The best order of 6 unequal ions in a linear harmonic trap

6 classical particles move on the x axis: 1 of kind A (charge q = 1, trap energy 0.5x²), 3 of kind B (charge q = 3, trap energy 0.5x²), 1 of kind C (charge q = 6, trap energy 0.5x²) and 1 of kind D (charge q = 9, trap energy 0.5x²). A pair at distance r adds qq′/r. Find the order in the ground state, and enclose its energy E₀.

Bounds, including the cost of other orders, are rounded outwards (lower ones down, upper ones up), and the closest rival's energy down and its slack up. Percentages come from the printed bounds.

Clusters first. Write each trap energy as kx²/2. The k total 6, so Lagrange's identity bounds the trap energy below by Σ_pairs kk′r²/12, and each pair can be minimized alone.
pair | number | energy | best r | minimum
AB | 3 | (1/12)r² + 3/r | 2.621 | 1.7171
AC | 1 | (1/12)r² + 6/r | 3.302 | 2.7257
AD | 1 | (1/12)r² + 9/r | 3.78 | 3.5717
BB | 3 | (1/12)r² + 9/r | 3.78 | 3.5717
BC | 3 | (1/12)r² + 18/r | 4.762 | 5.6696
BD | 3 | (1/12)r² + 27/r | 5.451 | 7.4293
CD | 1 | (1/12)r² + 54/r | 6.868 | 11.7933
So E₀ ≥ 73.25. The sum of a triple's three such pair energies has the minimum (certified as below) BAB 7.193 (×3), BAC 10.229 (×3), BAD 12.796 (×3), CAD 18.094 (×1), BBB 11.955 (×1), BBC 16.163 (×3), BBD 19.687 (×3), CBD 25.874 (×3). Each pair lies in 4 triples, and dividing the total by 4 gives E₀ ≥ 76.46. The 15 clusters of 4, divided by 6, give 80.38. The 6 clusters of 5, divided by 4, give 83.18.

In a fixed order each pair energy is convex in x′ − x, so it lies above its tangent at trial positions, a constant force qq′/r². The particles then decouple. With G the net force on one from the others, minimizing kx²/2 − Gx gives E ≥ E_trial − Σ (kx − G)²/(2k) for that whole order. Take CBBABD at −4.79, −2.17, −0.53, 0.6, 1.85, 5.04. For each later particle, a row gives the distance, the pair energy and the force on that particle.
C₁ | 2.62, 6.87023, 2.622 | 4.26, 4.22535, 0.992 | 5.39, 1.11317, 0.207 | 6.64, 2.71084, 0.408 | 9.83, 5.49339, 0.559
B₂ | 1.64, 5.4878, 3.346 | 2.77, 1.08303, 0.391 | 4.02, 2.23881, 0.557 | 7.21, 3.7448, 0.519
B₃ | 1.13, 2.65487, 2.349 | 2.38, 3.78151, 1.589 | 5.57, 4.8474, 0.87
A₄ | 1.25, 2.4, 1.92 | 4.44, 2.02703, 0.457
B₅ | 3.19, 8.46395, 2.653
particle | G | kx | slack
C₁ | −4.788 | −4.79 | 2.0×10⁻⁶
B₂ | −2.191 | −2.17 | 0.00022
B₃ | −0.47 | −0.53 | 0.0018
A₄ | 0.57 | 0.6 | 0.00045
B₅ | 1.821 | 1.85 | 0.00042
D₆ | 5.058 | 5.04 | 0.00016
The rows' pair energies sum to 20.41298 + 12.55444 + 11.28378 + 4.42703 + 8.46395, and the trap adds 28.55900. The minimum for CBBABD is therefore in [85.6981, 85.7012].

trial for CBBABD | lower | upper | gap/E₀
equal spacing 2 from −5, matched to the equilibrium | 39 | 93 | 63%
equilibrium rounded to 0.1 | 85.50 | 85.73 | 0.27%
equilibrium rounded to 0.01 | 85.6981 | 85.7012 | 0.0036%
equilibrium rounded to 0.001 | 85.700915 | 85.700937 | 2.6×10⁻⁵%
Measured from the final upper bound, the cluster bounds leave 15%, 11%, 6.2% and 2.9%.

The closest rival, CBABBD, taken at −4.67, −2.03, −0.78, 0.33, 1.98, 5.16, has the unbalanced forces 0.005, −0.005, 0.013, −0.022, 0.016, 0.004, so it can't go below its energy less its slack, 85.810 − 0.001 = 85.809. Certifying all 60 orders (up to reflection) at their equilibria, in interval arithmetic, took 0.1 s. The table has the lowest 14 and the highest two.
rank | order | spacings | E, at least
1 | CBBABD | 2.62, 1.64, 1.12, 1.25, 3.20 | 85.700934
2 | CBABBD | 2.64, 1.25, 1.11, 1.65, 3.18 | 85.810
3 | CBBBAD | 2.60, 1.64, 1.56, 1.11, 2.83 | 87.00
4 | CABBBD | 2.28, 1.08, 1.55, 1.65, 3.17 | 87.32
5 | BCABBD | 2.23, 1.71, 1.14, 1.65, 3.18 | 90.35
6 | BCBABD | 2.20, 2.14, 1.12, 1.25, 3.20 | 90.40
7 | BBBACD | 1.83, 1.61, 1.16, 1.65, 3.69 | 91.46
8 | BCBBAD | 2.18, 2.13, 1.57, 1.10, 2.84 | 91.81
9 | BBABCD | 1.85, 1.24, 1.07, 2.10, 3.67 | 92.04
10 | BBCABD | 1.81, 2.01, 1.51, 1.29, 3.21 | 92.27
11 | BBACBD | 1.84, 1.27, 1.43, 2.09, 3.19 | 92.86
12 | BBCBAD | 1.80, 1.99, 2.00, 1.09, 2.86 | 93.88
13 | BBBCAD | 1.80, 1.59, 1.99, 1.44, 2.94 | 93.89
14 | BABBCD | 1.52, 1.01, 1.52, 2.10, 3.65 | 93.93
59 | ABDCBB | 0.94, 2.13, 2.86, 1.93, 1.75 | 111.65
60 | ABCDBB | 0.95, 1.84, 2.84, 2.24, 1.76 | 111.95
The first equilibrium's energy is at most 85.700935. So 85.700934 ≤ E₀ ≤ 85.700935, and the ground state is CBBABD. Any inequivalent order costs at least 0.10 more, about 0.12% of E₀.